Frustrating spins 3/2 on a 7-site fragment of the face-centred cubic lattice

All 7 sites have spin s = 3/2. H = Σ J Sᵢ·Sⱼ over 9 bonds:
J = 1 on 1–2, 2–4, 2–5, 3–4, 3–5, 5–6, 5–7
J = x on 4–5, 6–7
As x rises from 0, bound the first point x* at which the ground state's total spin changes.

Bounds are rounded outwards (lower ones down, upper ones up), and the intercepts and slopes of the states' lines are rounded up. Percentages come from the printed bounds.

Write H = A + xB. For x ≤ 0, Lieb–Mattis applies to the sublattices {1,4,5} and {2,3,6,7}, of spins 3×3/2 = 9/2 and 4×3/2 = 6, so S = 3/2. Let E be the lowest energy with S = 3/2, and F that of the other 10 sectors. Certified diagonalization (0.1 s) gives, at x = 0:
S | multiplets | energy ≥ | slope ⟨B⟩ ≤
1/2 | 210 | −17.523 | 1.400
3/2 | 364 | −18.950 | 4.378
5/2 | 426 | −18.365 | 4.298
7/2 | 400 | −17.382 | 4.166
9/2 | 315 | −15.775 | 3.963
The 6 sectors left out have energy ≥ −13.307.

Split B into solvable pieces:
  S₄·S₅ ≥ −(3/2)×(3/2 + 1) = −3.75
  S₆·S₇ ≥ −(3/2)×(3/2 + 1) = −3.75
So B ≥ −3.75 − 3.75 = −7.5. By Weyl, F ≥ −18.365 − 7.5x while E's state at x = 0 gives E ≤ −18.949 + 4.378x, so x* ≥ 0.584/11.878 ≥ 0.0491.

E and F are concave, so they lie above their chords and below their states' lines ⟨A⟩ + x⟨B⟩. The spin holds while one of E's lines is under F's chords, and has changed once one of F's lines is under E's chords. A coarse scan first finds the spin changed at x = 0.5, so start there.
x = 0.5: E ≥ −16.782 with line −18.922 + 4.283x, and F ≥ −16.841 (S = 1/2) with line −17.498 + 1.317x.
  −18.922 + 4.283x minus F's chord is −0.557 at 0 and 0.0605 at 0.5, so x* ≥ 0.5×0.557/0.6175 ≥ 0.451.
  −17.498 + 1.317x minus E's chord is 1.452 at 0 and −0.0575 at 0.5, so x* ≤ 0.5×1.452/1.5095 ≤ 0.481.
x = 0.47: E ≥ −16.9103 with line −18.9267 + 4.2906x, and F ≥ −16.8802 (S = 1/2) with line −17.5024 + 1.3241x.
  [0, 0.47] is safe: at worst, at 0.47, −16.910 < −16.881.
  −18.9267 + 4.2906x minus F's chord is −0.029918 at 0.47 and 0.0596 at 0.5, so x* ≥ 0.47 + 0.03×0.029918/0.089518 ≥ 0.4800.
  −17.5024 + 1.3241x minus E's chord is 0.030227 at 0.47 and −0.05835 at 0.5, so x* ≤ 0.47 + 0.03×0.030227/0.088577 ≤ 0.4803.

So 0.4800 ≤ x* ≤ 0.4803. The width is 0.063% of the lower end, and Weyl's bound reached 10% of that end. To first order in x, S = 1/2 would cross at (−17.523 + 18.95)/(4.378 − 1.4) ≈ 0.479. Classical spins start to cant near 0.500. Further diagonalization finds a ground state with S = 1/2 at x = 0.482, 0.5, 1, 1.5, 2 and 3; S = 3/2 at x = 5 and 10.